Cutting a 12-site piece of the triangular lattice into fragments: lower bounds in the attractive Hubbard model

The sites, with one orbital each, lie on a triangular grid:

 1   2
   3   4   5
 6       7   8   9
  10  11      12

The 17 nearest-neighbour bonds are 1–2–3–4–5, 7–8–9, 10–11, 1–3, 2–4, 3–6, 4–7, 5–7, 5–8, 6–10, 7–11, 8–12 and 9–12. The Hamiltonian is H = −t Σ hᵢⱼ + U Σ nᵢ↑nᵢ↓, where hᵢⱼ = Σσ (c†ᵢσ cⱼσ + h.c.) hops along a bond. Here t = 1 and U = −6, so energies are in units of t.

We bound E₀, the lowest energy of this finite lattice model with eight electrons, using interacting pieces of at most five sites.

Bounds are rounded outwards (lower ones down, upper ones up, after a tiny safety margin that can shift even round values). Gaps and percentages come from the printed numbers.

From above, the best determinant found gives −28.548 and a Lanczos vector of spin 0 over 245,025 determinants gives E₀ ≤ −30.588, with a hopping energy of −12.2. For a lower bound, put xᵢ = nᵢ − 1 and qᵢ = xᵢ²/2. Since Σxᵢ = −4, the on-site terms equal −6Σqᵢ + 12, and any multiple μ(Σxᵢ + 4) can be subtracted. If H is cut into pieces, E₀ is at least the sum of their lowest eigenvalues, each taken over all electron numbers N and spins S (Anderson's bound).

Start with the bonds. Each term is shared equally among those of the 17 pieces that contain it. Here μ = −1.2, which leaves a constant of 16.8. Like pieces share a row.

piece | how many | N, S | energy ≥
−h₁₂ − 3q₁ − 2q₂ + 0.6x₁ + 0.4x₂ | 1 | 2, 0 | −3.636
−h₁₃ − 3q₁ − 1.5q₃ + 0.6x₁ + 0.3x₃ | 5 | 2, 0 | −3.475
−h₂₃ − 2q₂ − 1.5q₃ + 0.4x₂ + 0.3x₃ | 5 | 2, 0 | −3.064
−h₃₄ − 1.5(q₃ + q₄) + 0.3(x₃ + x₄) | 3 | 2, 0 | −2.887
−h₆,₁₀ − 3(q₆ + q₁₀) + 0.6(x₆ + x₁₀) | 3 | 0, 0 | −4.201

So E₀ ≥ 16.8 − 3.636 − 5×3.475 − 5×3.064 − 3×2.887 − 3×4.201 = −40.795. The pieces' ground states disagree: ⟨q₆⟩ is 0.381 in {3, 6} but 0.500 in {6, 10} (the symmetry-averaged trial state has 0.450). Moving a little of a term to the piece where it contributes the higher energy raises the sum.

The next table tunes the shares, then adds a free-electron piece that spans the whole graph (its minimum is −Σ|one-electron levels|), and then lets overlapping pieces trade terms Sᵢ·Sⱼ, xᵢxⱼ and longer hops that cancel in the sum. Each entry has its own tuned μ. A piece that lies inside a larger one is dropped.

pieces | how many | sites in each | equal | tuned | free piece | trades | gap/hopping energy | seconds
bonds | 17 | 2 | −40.71 | −39.11 | −36.22 | −36.22 | 46% | 1.7
stars (a site and its neighbours) | 7 | 3–5 | −32.95 | −31.42 | −31.42 | −31.34 | 6.2% | 3.1
connected triples | 26 | 3 | −37.29 | −34.95 | −34.30 | −33.29 | 22% | 8.3
connected sets of four | 42 | 4 | −35.64 | −32.22 | −32.22 | −32.00 | 12% | 31

For the stars, the three steps remove 65%, 0% and 3% of the equal shares' gap.

Here is a whole certificate on the stars, with the shares from the column “tuned” rounded. Here μ = −0.22, which leaves a constant of 12.88. A piece's slack is its mean in the trial state less its bound.

piece | copies | N, S | energy ≥ | slack
−(h₁₂ + h₁₃) − 0.95h₂₃ − 0.44h₂₄ − 0.59h₃₄ − 0.77h₃₆ − 6q₁ − 5.1q₂ − 6.13q₃ + 0.23q₄ − 0.97q₆ + 0.22x₁ + 0.19x₂ + 0.21x₃ − 0.05x₄ + 0.09x₆ | 1 | 4, 0 | −11.255 | 0.124
−0.05h₂₃ − 0.56h₂₄ − 0.41h₃₄ − 0.54h₄₅ − 0.47h₄₇ − 0.07h₅₇ − 0.9q₂ + 0.09q₃ − 5.48q₄ − 0.93q₅ − 0.25q₇ + 0.03x₂ + 0.01x₃ + 0.27x₄ + 0.04x₅ + 0.02x₇ | 1 | 2, 0 | −4.757 | 0.181
−0.23h₃₆ − 0.35h₆,₁₀ + 0.04q₃ − 3.47q₆ − 0.48q₁₀ + 0.1x₆ + 0.04x₁₀ | 1 | 3, 1/2 | −2.263 | 0.069
−0.46h₄₅ − 0.53h₄₇ − 0.96h₅₇ − 0.36h₅₈ − 0.42h₇₈ − 0.73h₇,₁₁ − 0.75q₄ − 4.89q₅ − 5.88q₇ + 0.14q₈ − 1.08q₁₁ + 0.12x₅ + 0.17x₇ − 0.01x₈ + 0.09x₁₁ | 1 | 4, 0 | −7.839 | 0.218
0.03h₅₇ − 0.64h₅₈ − 0.58h₇₈ − (h₈₉ + h₈,₁₂ + h₉,₁₂) − 0.18q₅ + 0.08q₇ − 6.14q₈ − 6(q₉ + q₁₂) + 0.06x₅ + 0.03x₇ + 0.23x₈ + 0.22(x₉ + x₁₂) | 1 | 3, 1/2 | −11.160 | 0.058
−0.65h₆,₁₀ − 0.61h₁₀,₁₁ − 1.56q₆ − 4.94q₁₀ − 0.97q₁₁ + 0.03x₆ + 0.14x₁₀ + 0.02x₁₁ | 1 | 4, 0 | −4.451 | 0.109
−0.27h₇,₁₁ − 0.39h₁₀,₁₁ + 0.05q₇ − 0.58q₁₀ − 3.95q₁₁ + 0.04x₁₀ + 0.11x₁₁ | 1 | 3, 1/2 | −2.585 | 0.082

So E₀ ≥ 12.88 − 11.255 − 4.757 − 2.263 − 7.839 − 11.160 − 4.451 − 2.585 = −31.430. The slacks add up to 0.841, which is this certificate's gap up to rounding, and 26% of that lies in the piece on {4, 5, 7, 8, 11}. The best entry in the table of all the cuts gives −31.34 ≤ E₀ ≤ −30.588.